Bounds from closed walks for the attractive Hubbard model on the decorated diamond lattice at n = 1

Spin-½ electrons move on an infinite three-dimensional lattice with sites A, B, C, D, E and F in each cell. Each cell's bonds, with the far end's cell offset in brackets, are A–C, B–C, B–D, B–E, B–F, D–A(1,0,0), E–A(0,1,0), F–A(0,0,1). Coordination numbers are 4 for A and B, and 2 for C, D, E and F.

  H = −Σ_bonds t T_ij + Σ_sites U d_i,

with T_ij = Σ_σ (c†_iσ c_jσ + h.c.), n_i = n_i↑ + n_i↓ and d_i = n_i↑ n_i↓. Here t = 1 and U = −4. There is n = 1 electron per site, and e is the ground-state energy per site. What do closed walks prove about e and ⟨d⟩?

Bounds are rounded outwards (lower ones down, upper ones up). Gaps come from the printed bounds, as does the percentage after “at least”, which is rounded down.

The Langer–Mattis bound. The lattice is bipartite, with A and B on one side and C, D, E and F on the other, so averaging over particle–hole conjugation makes every ⟨n_iσ⟩ = ½. Then b_iσ = (2n_i,−σ − 1)c_iσ has {b, b†} = 1 and ⟨{c, b†}⟩ = 0, so c and b obey Pauli's principle as two orbitals would. Since d = (c†b + b†c)/4 + n_σ/2, H is quadratic in them apart from U/4 per site, and a level ε of the hopping matrix gives the block [[ε, −0.5], [−0.5, 0]] for each spin. Filling the negative levels gives
  e ≥ −1 − avg √(ε² + 1),
where avg is the mean over that matrix's spectrum. The Fermi sea in a staggered potential ±Δ, averaged over its sign, has ⟨d_i⟩ = ¼ + m_i², m_i being its staggered shift of ⟨n_i↑⟩. With |U|m² ≥ 2Δm − Δ²/|U|,
  e ≤ −1 + Δ²/4 − avg √(ε² + Δ²).

At wave vector k the levels solve ε⁶ − 8ε⁴ + (12 − 2 cos k₁ − 2 cos k₂ − 2 cos k₃ − 2 cos(k₁ − k₃) − 2 cos(k₁ − k₂) − 2 cos(k₂ − k₃))ε² = 0. Let w count the walks of j steps to each site. Then Σw², averaged over the start, is M_2j = avg ε^2j.
  From A (and likewise B), by j:
    1: 1 on D(−1,0,0), E(0,−1,0), F(0,0,−1), C. Σw² = 4.
    2: 4 on A; 1 on B(−1,0,0), B(0,−1,0), B(0,0,−1), B. Σw² = 20.
    3: 5 on D(−1,0,0), E(0,−1,0), F(0,0,−1), C; 1 on C(−1,0,0), E(−1,0,0), F(−1,0,0), C(0,−1,0), D(0,−1,0), F(0,−1,0), C(0,0,−1), D(0,0,−1), E(0,0,−1), D, E, F. Σw² = 112.
    4: 20 on A; 8 on B(−1,0,0), B(0,−1,0), B(0,0,−1), B; 1 on A(−1,0,0), A(−1,0,1), A(−1,1,0), A(0,−1,0), A(0,−1,1), A(0,0,−1), A(0,0,1), A(0,1,−1), A(0,1,0), A(1,−1,0), A(1,0,−1), A(1,0,0). Σw² = 668.
    5: 28 on 4 sites; 9 on 12 sites; 1 on 36 sites. Σw² = 4144.
    6: 112 on A; 55 on 4 sites; 12 on 12 sites; 2 on 12 sites; 1 on 12 sites. Σw² = 26432.
  From C (and likewise D, E and F), by j:
    1: 1 on A, B. Σw² = 2.
    2: 2 on C; 1 on D(−1,0,0), E(0,−1,0), F(0,0,−1), D, E, F. Σw² = 10.
    3: 5 on A, B; 1 on B(−1,0,0), B(0,−1,0), B(0,0,−1), A(0,0,1), A(0,1,0), A(1,0,0). Σw² = 56.
    4: 10 on C; 6 on 6 sites; 1 on 18 sites. Σw² = 334.
    5: 28 on A, B; 9 on 6 sites; 1 on 18 sites. Σw² = 2072.
    6: 56 on C; 37 on 6 sites; 10 on 18 sites; 2 on 6 sites; 1 on 42 sites. Σw² = 13216.
So M_2 = (2 × 4 + 4 × 2)/6 = 8/3, M_4 = (2 × 20 + 4 × 10)/6 = 40/3, M_6 = (2 × 112 + 4 × 56)/6 = 224/3, M_8 = (2 × 668 + 4 × 334)/6 = 1336/3, M_10 = 8288/3 and M_12 = 52864/3.

In x = ε², the square root has negative even derivatives and positive odd ones. So Gauss's quadrature overestimates its mean, and Radau's, with an extra node at x = 0, underestimates it.
  One Gauss node, at M_2: e ≥ −1 − √(8/3 + 1) ≥ −2.9149.
  One Radau node, at M_4/M_2 = 5 with weight M_2²/M_4 = 8/15, and Δ = 1.5: −1 + 0.5625 − (7/15) × 1.5 − (8/15)√(5 + 2.25) gives e ≤ −2.5735.
More nodes are zeros of the orthogonal polynomials P_(j+1) = εP_j − a_j P_(j−1), with a_j = 8/3, 7/3, 9/7, 19/7, 21/19, 203/57. Each sum is of weight × square root, and its bound is certified from unrounded values.
  Gauss, to M_6: 7x² − 44x + 24 = 0 at 0.60337 and 5.68234; 0.59376 × 1.26624 + 0.40624 × 2.58502 ≈ 1.80198, so e ≥ −2.8020.
  Radau, to M_8, Δ = 1.5: x² − 9x + 17 = 0 at 2.69722 and 6.30278; 0.37255 × 1.50000 + 0.35723 × 2.22423 + 0.27022 × 2.92451 ≈ 2.14365, so e ≤ −2.5811.
  Gauss, to M_10: 19x³ − 192x² + 455x − 72 = 0 at 0.17027, 3.41177 and 6.52322; 0.44169 × 1.08179 + 0.33763 × 2.10042 + 0.22068 × 2.74285 ≈ 1.79227, so e ≥ −2.7923.
  Radau, to M_12, Δ = 1.5: 3x³ − 41x² + 168x − 193 = 0 at 1.92801, 4.82950 and 6.90916; 0.35060 × 1.50000 + 0.25595 × 2.04402 + 0.26216 × 2.66073 + 0.13129 × 3.02641 ≈ 2.14394, so e ≤ −2.5814.
Walks of 16 steps give −2.7911 ≤ e ≤ −2.5814, and of 24 or 32 steps give −2.7910 ≤ e ≤ −2.5814, in 0.1 s. By Radau's rule the lower formula is at most −2.7909.

Anderson's bound instead spreads one cell of H − μN over equivalent terms of an operator h on the sites A000 B000 C000 D000 E000 F000, numbered from 1, and takes its lowest level over all particle numbers. Sites are named by position, so B100 is site B of cell (1,0,0). The best weights, at μ = −2, round to
  h = −0.69 T_13 − 2.5 T_23 − 4.81(T_24 + T_25 + T_26)/3 + 0.52 d_1 − 8.52 d_2 − 10.69 d_3 − 5.31(d_4 + d_5 + d_6)/3 − 0.26 n_1 + 4.26 n_2 + 5.34 n_3 + 2.66(n_4 + n_5 + n_6)/3.
With 0, 1, 2, … electrons the lowest levels are about 0.00, −0.98, −4.25, −4.604, −4.606, −4.604, −4.604, −4.603, −4.602, −4.603, −4.25, −0.98, 0.00. The proved minimum gives e ≥ [−4.6064 − 2 × 6]/6 ≥ −2.7678. A separate certificate, not shown, has less rounded coefficients, and its own minimum over all particle numbers gives −2.7674.
Below, U varies, and the best bounds' gap is relative to U/2 minus the upper bound.
U | Langer–Mattis | cluster | upper bound | gap
−1 | −1.6281 | −1.6638 | −1.5668 | 5.7%
−2 | −1.9963 | −2.0147 | −1.8714 | 14%
−4 | −2.7910 | −2.7674 | −2.5814 | 32%
−8 | −4.5371 | −4.4588 | −4.3215 | 43%
−16 | −8.3111 | −8.2314 | −8.1650 | 40%
The cluster is better at U = −4, −8 and −16. At large |U| the two formulas tend to U/2 − (16/3)/|U| and U/2 − (8/3)/|U|.

At U = −4, a BCS state (on-site pair amplitudes up to 0.40) improves the upper bound to −2.5881, so at least 3% of the gap between the two 32-step bounds lies on the upper side. Thus −2.7674 ≤ e ≤ −2.5881. The lower bound comes from the separate certificate for the cluster. Since e is concave in U with slope ⟨d⟩, the chord to U = 0 gives ⟨d⟩ ≥ (−1.2962 + 2.5881)/4 ≥ 0.322, and that to U = −8 gives ⟨d⟩ ≤ (−2.5881 + 4.4588)/4 ≤ 0.468. The bound −1.2962 at U = 0 is from the same Gauss rule. Uncertified, the lower formula's slope is 0.414, and the best trial state has 0.387.